Delsarte–Yudin and Cohn–Woo three-point bounds for 25 particles on the sphere S¹² with the Yukawa repulsion exp(−3r)/r

N = 25 classical particles lie on the unit sphere in ℝ¹³, and r is the chord between two. The energy E sums exp(−3r)/r over all 300 pairs, and E₀ is its minimum.

Bounds are rounded outwards (lower ones down, upper ones up). The percentages that pairs and triples leave or close come from the printed bounds.

Write exp(−3r)/r as f(t), with t = x·y = 1 − r²/2. The zonal polynomials of S¹² are P₁ = t, P₂ = (13t² − 1)/12, P₃ = (5t³ − t)/4, P₄ = (85t⁴ − 30t² + 1)/56, … By the addition theorem, each structure factor S_k = 1 + (2/25) Σ_pairs P_k(t) is a sum of squares. For h = Σ c_k P_k,
E = 312.5 c₀ − 12.5 h(1) + Σ_pairs (f − h) + 12.5 Σ_(k≥1) c_k S_k,
so E₀ ≥ 312.5 c₀ − 12.5 h(1) if h ≤ f and c₁, c₂, … ≥ 0.

Where should h touch f? The uniform moments are ⟨t^j⟩ = 0, 1/13, 0, … If S₁ to S_m vanished, a particle's 24 partners would have Σ t^j = 25⟨t^j⟩ − 1 = −1, 12/13, −1, … up to j = m. Rule m, the Gauss or Radau quadrature for these sums, puts w partners at each root t of a polynomial. As f's derivatives are nonnegative, its Hermite interpolant there is an h ≤ f. Each has c_k ≥ 0, and proves E₀ ≥ 12.5 Σ w f. The last column is the rule's own 1 + Σ w P_(m+1)(t), which no real configuration can make negative. All entries are calculated from the unrounded t and w.
m | polynomial | t (w) | f(t) | lower bound | S_(m+1)
1 | 24t + 1 | −1/24 (24) | 0.009122 | 2.736 | −0.95
2 | (t + 1)(299t + 1) | −1 (0.92), −0.003 (23.08) | 0.001239, 0.01007 | 2.91978 | 0.096
At m = 3, 143t² + 156t + 1 has a root outside (−1, 1). Rule 2 has S₄ = 2.3, S₅ = 0.070, S₆ = 1.8, S₇ = 0.080, S₈ = 2.0, and nothing negative up to k = 14, so by duality those degrees add nothing.

For an explicit h of degree 2, round the nodes to −1, 0, 0 (doubled where h is tangent). Calculated unrounded and shown to 7 decimals, f's divided differences are
order 0: 0.0012394, 0.0101608, 0.0101608
order 1: 0.0089215, 0.0266348
order 2: 0.0177134
h = 0.0012394 + 0.0089215(t + 1) + 0.0177134(t + 1)t
= 0.0101608 + 0.0266348t + 0.0177134t²
= 0.0115234 + 0.0266348 P₁ + 0.0163508 P₂.
Here f − h = (t + 1)t² f⁽³⁾(ξ)/6 ≥ 0, h(1) = 0.054509 and E₀ ≥ 2.9197.

Could real particles follow rule 2? Call its shells A, B. The polynomials ℓ_a = Σ ℓ_ak P_k that are 1 on shell a and 0 on the others are −0.0034 − 1.0034 P₁, 1.0034 + 1.0034 P₁. Sums of their products would be uniform averages, so a pair in shell c, at t, would carry 25 Σ ℓ_ak ℓ_bk P_k(t)/n_k − ℓ_a(1)δ_bc − ℓ_b(1)δ_ac triangles with the other sides a and b, where n_k = 1, 13 counts harmonics. The table uses the unrounded t and ℓ.
ab on c | Gram determinant | count
AA on A | −4 | 0.078
AB on A | −1.007 | −0.155
BB on A | −4×10⁻⁵ | 23.232
AA on B | −1.007 | −0.006
AB on B | −4×10⁻⁵ | 0.929
BB on B | 1 | 21.148
The count is negative for AB on A and AA on B. The count is positive, although a negative determinant forbids the triangle, for AA on A, BB on A and AB on B.

For three distinct particles x, y, z let u = x·y, v = x·z, p = y·z − uv and q = (1 − u²)(1 − v²). The zonal polynomials of the azimuths about x become Q₀ = 1, Q₁ = p, Q₂ = (12p² − q)/11, Q₃ = (14p³ − 3pq)/11, Q₄ = (224p⁴ − 84p²q + 3q²)/143, Q₅ = (288p⁵ − 160p³q + 15pq²)/143, … Averaged over triples, M_k[i, j] = 23⟨u^i v^j Q_k⟩ + ⟨u^(i+j) (1 − u²)^k⟩ is positive semidefinite, by the same addition theorem, and the Gram determinant requires q ≥ p². A semidefinite program adds this up to total degree D, and interval arithmetic verifies its bound.
D | moments | nearest shells t (w) with w > 0.06, uncertified | lower bound | seconds
4 | 10 | −1 (0.9), −0.17 (0.1), −0.002 (22.9) | 2.92123 | 0.2
6 | 22 | −0.99 (0.9), −0.05 (0.7), −0.001 (22.3) | 2.92316 | 0.2
8 | 40 | −1 (0.5), −0.98 (0.5), −0.45 (0.1), −0.002 (23) | 2.92520 | 0.8
10 | 66 | −1 (0.8), −0.95 (0.1), −0.11 (0.7), 0.0005 (22.4) | 2.92573 | 2.2
12 | 101 | −1 (0.8), −0.95 (0.1), −0.16 (0.4), −7×10⁻⁵ (22.6) | 2.92575 | 2.9
14 | 146 | −1 (0.8), −0.95 (0.1), −0.16 (0.5), 7×10⁻⁵ (22.6) | no gain | 2.4

The best of 1000 numerical descents has, numerically, 2 kinds of site (24 + 1). Its pairs lie at t = −0.997 (×12), −0.040 (×24), 0.002 (×264), where f = 0.001246, 0.009170, 0.01020 (at the unrounded t). Its verified energy gives 2.92575 ≤ E₀ ≤ 2.92855. Random positions average 4.511, so the correlation energy (the amount that the upper bound saves) is 1.582. Pairs alone leave 0.55% of the correlation energy. Triples close 16.5% of that at D = 4, 38.5% at D = 6, 61.8% at D = 8, 67.8% at D = 10, 68.1% at D = 12 and 68.1% at D = 14, leaving 0.18%.

At D = 8 the gain over pairs (uncertified) falls to 12% without M₁ and 16% without M₂. It stays above 95% without any one of q ≥ p², M₀, M₃ and M₄. At D = 14, S₁ to S₄ are 0.00096, 0.012, 0.10, 2.3 in the relaxed optimum and 9.9×10⁻⁵, 0.037, 0.061, 2.4 in the trial. On the trial, the certificate's slack comes from M₂ (93%) and smaller terms (7%). No pair's slack can exceed the gap, so interval bounds on it show that a ground state has every r in [0.49, 0.61] or [0.9, 2].